Blume–Capel model on the Lieb lattice, with J₁, J₂, h and D

The infinite Lieb lattice consists of the integer points (x, y) with no odd coordinate (type A) or one (type B), with metric R² = x² + y². Each site has a spin S = 0 or ±1, and H = Σ J SᵢSⱼ + Σ D Sᵢ² − Σ h Sᵢ, counting each pair once, with couplings labelled by symmetry class.

class | R² | example | pairs per site
1 | 1 | (0,0) to (1,0), A–B | 4/3
2 | 2 | (1,0) to (0,1), B–B | 4/3

Bound the ground-state energy per site, E₀, for (J₁, J₂, h, D) = (4, 2, 9, 4), (−3, 1, 1, 2), (3, 2, 6, 1) and (8, 4, 1, 7).

With spatial averages M = ⟨S⟩, Q = ⟨S²⟩ and C = ⟨SᵢSⱼ⟩, the energy per site is E = (4/3)J₁C₁ + (4/3)J₂C₂ − (1/3)hM_A − (2/3)hM_B + (1/3)DQ_A + (2/3)DQ_B. An inequality that holds in every state of a small cluster can be averaged over all the cluster's symmetry images. That makes it a linear constraint on these moments in any configuration, periodic or not. Below, a, b, c, … are the values on a cluster's sites, in order, and brackets give the classes of their pairs. Each step adds a constraint that the last optimum violates, and minimizes E again. The steps were picked from a wider search, with the final certificate known.

For (4, 2, 9, 4), E = −3M_A − 6M_B + (4/3)Q_A + (8/3)Q_B + (16/3)C₁ + (8/3)C₂. Term by term, E ≥ −17 at the moments (M_A, M_B, Q_A, Q_B, C₁, C₂) = (1, 1, 0, 0, −1, −1).
On the site a (1,0) [type B], the integer N = a has ⟨N⟩ = M_B and ⟨N²⟩ = Q_B, so N(N−1) ≥ 0 gives L₁ = −M_B + Q_B ≥ 0. It was −1 at the last optimum; now linear programming gives E ≥ −43/3 at (1, 1, 0, 1, −1, −1).
On (0,0) [type A], (a)(a−1) ≥ 0 gives L₂ = −M_A + Q_A ≥ 0. It was −1; now E ≥ −13 at (1, 1, 1, 1, −1, −1).
On (0,0), (1,0) [types AB; in class 1], (a+b)(a+b−1) ≥ 0 gives L₃ = −M_A − M_B + Q_A + Q_B + 2C₁ ≥ 0. It was −2; now E ≥ −23/3 at (1, 1, 1, 1, 0, −1).
On (1,0), (0,1) [types BB; in class 2], (a+b)(a+b−1) ≥ 0 gives L₄ = −M_B + Q_B + C₂ ≥ 0. It was −1; now E ≥ −5 at (1, 1, 1, 1, 0, 0).
On the sites of L₄, (a+b−1)(a+b−2) ≥ 0 gives L₅ = 1 − 3M_B + Q_B + C₂ ≥ 0. It was −1; now E ≥ −14/3 at (1, 1/2, 1, 1, −1/4, −1/2).
On the sites of L₃, (a+b−1)(a+b−2) ≥ 0 gives L₆ = 2 − 3M_A − 3M_B + Q_A + Q_B + 2C₁ ≥ 0. It was −1; now E ≥ −9/2 at (1/2, 1/2, 1, 1, −1/2, −1/2).
On the right triangle a (0,0), b (1,0), c (0,1) [types ABB; ab, ac in class 1; bc in 2], (a+b+c)(a+b+c−1) ≥ 0 gives L₇ = −M_A − 2M_B + Q_A + 2Q_B + 4C₁ + 2C₂ ≥ 0. It was −3/2; now E ≥ −3 at (4/5, 1/2, 1, 1, −1/20, −1/2).
On the sites of L₇, (a+b+c−1)(a+b+c−2) ≥ 0 gives L₈ = 2 − 3M_A − 6M_B + Q_A + 2Q_B + 4C₁ + 2C₂ ≥ 0. It was −8/5; now E ≥ −5/3 at (1, 0, 1, 0, 0, 0).
The certificate is E + 5/3 = (1/2)L₇ + (5/6)L₈, in which no term is negative. From above, a search of periodic cells suggests S = −1 on type A and S = +1 on type B. Per cell SᵢSⱼ sums to −4 over 4 and 4 over 4 pairs, and the moments are (−1, 1, 1, 1, −1, 1), so E₀ = −5/3.
Relative to the ordering energy (a uniformly random configuration’s energy minus this one’s), 8/3 + 5/3 = 13/3, the gap went 354%, 292%, 262%, 138%, 77%, 69%, 65%, 31%, 0, and dropping one constraint reopens it to 35% (L₇) or 31% (L₈).

For (−3, 1, 1, 2), E = −(1/3)M_A − (2/3)M_B + (2/3)Q_A + (4/3)Q_B − 4C₁ + (4/3)C₂. With L₁ to L₈, E ≥ −14/3 at (0, −1, 0, 0, 1, −1).
On the sites of L₃, (a−b)(a−b−1) ≥ 0 gives L₉ = −M_A + M_B + Q_A + Q_B − 2C₁ ≥ 0. It was −3; now E ≥ −11/3 at (−1, 0, 0, 1, 1, −1).
On the sites of L₃, (a−b)(a−b+1) ≥ 0 gives L₁₀ = M_A − M_B + Q_A + Q_B − 2C₁ ≥ 0. It was −2; now E ≥ −10/3 at (0, 0, 1, 1, 1, −1).
On the sites of L₇, (b+c−a)(b+c−a−1) ≥ 0 gives L₁₁ = M_A − 2M_B + Q_A + 2Q_B − 4C₁ + 2C₂ ≥ 0. It was −3; now E ≥ −5/3 at (1, 1, 1, 1, 1, 1).
The certificate is E + 5/3 = (2/3)L₉ + (2/3)L₁₁ + (1/3)(1 − M_A) + (2/3)(1 − Q_A) + (2/3)(1 − Q_B). Take S = +1 everywhere. Per cell SᵢSⱼ sums to 4 over 4 and 4 over 4 pairs, which matches the optimum, so E₀ = −5/3.
Relative to the ordering energy, 4/3 + 5/3 = 3, the gap went 100%, 67%, 56%, 0, and dropping one constraint reopens it to 44% (L₉) or 56% (L₁₁). For general couplings the multipliers are (4J₂ − 2h)/3 on L₉, 2J₂/3 on L₁₁, (3h − 2J₂)/3 on (1 − M_A), (6J₂ − 2h − D)/3 on (1 − Q_A), (8J₂ − 2h − 2D)/3 on (1 − Q_B) and (4h − 4J₁ − 16J₂)/3 on (1 − C₁). Varying J₂ alone, the proof holds for 3/4 ≤ J₂ ≤ 1.

For (3, 2, 6, 1), E = −2M_A − 4M_B + (1/3)Q_A + (2/3)Q_B + 4C₁ + (8/3)C₂. With L₁ to L₁₁, E ≥ −11/3 at (1, 0, 1, 1, 0, −1).
The certificate is E + 11/3 = (1/2)L₇ + (1/2)L₈ + (2/3)(1 − Q_A) + (4/3)(1 − Q_B) + (2/3)(1 + C₂). Take S = −1 where x ≡ 1 mod 2; otherwise S = +1 (3-site cell). Per cell SᵢSⱼ sums to 0 over 4 and −4 over 4 pairs, which matches the optimum, so E₀ = −11/3.
Relative to the ordering energy, 2/3 + 11/3 = 13/3, dropping one constraint reopens the gap to 31% (L₇) or 11% (L₈). For general couplings the multipliers are (3J₁ − h)/6 on L₇, (h − J₁)/6 on L₈, 0 on (1 − M_A), (J₁ − D)/3 on (1 − Q_A), (2J₁ − 2D)/3 on (1 − Q_B) and (4J₂ − 2J₁)/3 on (1 + C₂). Varying J₂ alone, the proof holds for J₂ ≥ 3/2. Below 3/2 the structure is beaten by S = −1 on type A and S = +1 on type B, with moments (−1, 1, 1, 1, −1, 1).

For (8, 4, 1, 7), E = −(1/3)M_A − (2/3)M_B + (7/3)Q_A + (14/3)Q_B + (32/3)C₁ + (16/3)C₂. With L₁ to L₁₁, E ≥ −8 at (−1, −1, 1, 1, −1, −1).
On the sites of L₄, (a+b)(a+b+1) ≥ 0 gives L₁₂ = M_B + Q_B + C₂ ≥ 0. It was −1; now E ≥ −13/2 at (−1, −3/4, 0, 1, −1, −1/4).
On the sites of L₃, (a+b)(a+b+1) ≥ 0 gives L₁₃ = M_A + M_B + Q_A + Q_B + 2C₁ ≥ 0. It was −11/4; now E ≥ −10/3 at (1, −1, 1, 1, −1, 0).
On the sites of L₇, (a+b+c)(a+b+c+1) ≥ 0 gives L₁₄ = M_A + 2M_B + Q_A + 2Q_B + 4C₁ + 2C₂ ≥ 0. It was −2; now E ≥ −1 at (1, −1/2, 1, 1, −3/4, 0).
On the sites of L₇, ab + ac + bc ≥ −1 in all 3³ states, so L₁₅ = 1 + 2C₁ + C₂ ≥ 0. It was −1/2; now E ≥ −2/3 at (1, −1/2, 1, 1/2, −1/2, 0).
The certificate is E + 2/3 = (4/3)L₇ + L₁₄ + (2/3)L₁₅. Take S = −1 at (0,1); S = +1 at (1,0); otherwise S = 0, with periods (2,0), (0,2) (3-site cell). Per cell SᵢSⱼ sums to 0 over 4 and −4 over 4 pairs, and the moments are (0, 0, 0, 1, 0, −1), so E₀ = −2/3.
Relative to the ordering energy, 14/3 + 2/3 = 16/3, the gap went 138%, 109%, 50%, 6.3%, 0, and dropping one constraint reopens it to 25% (L₇), 19% (L₁₄) or 6.3% (L₁₅).

The searches whose results were kept took 0.2 s.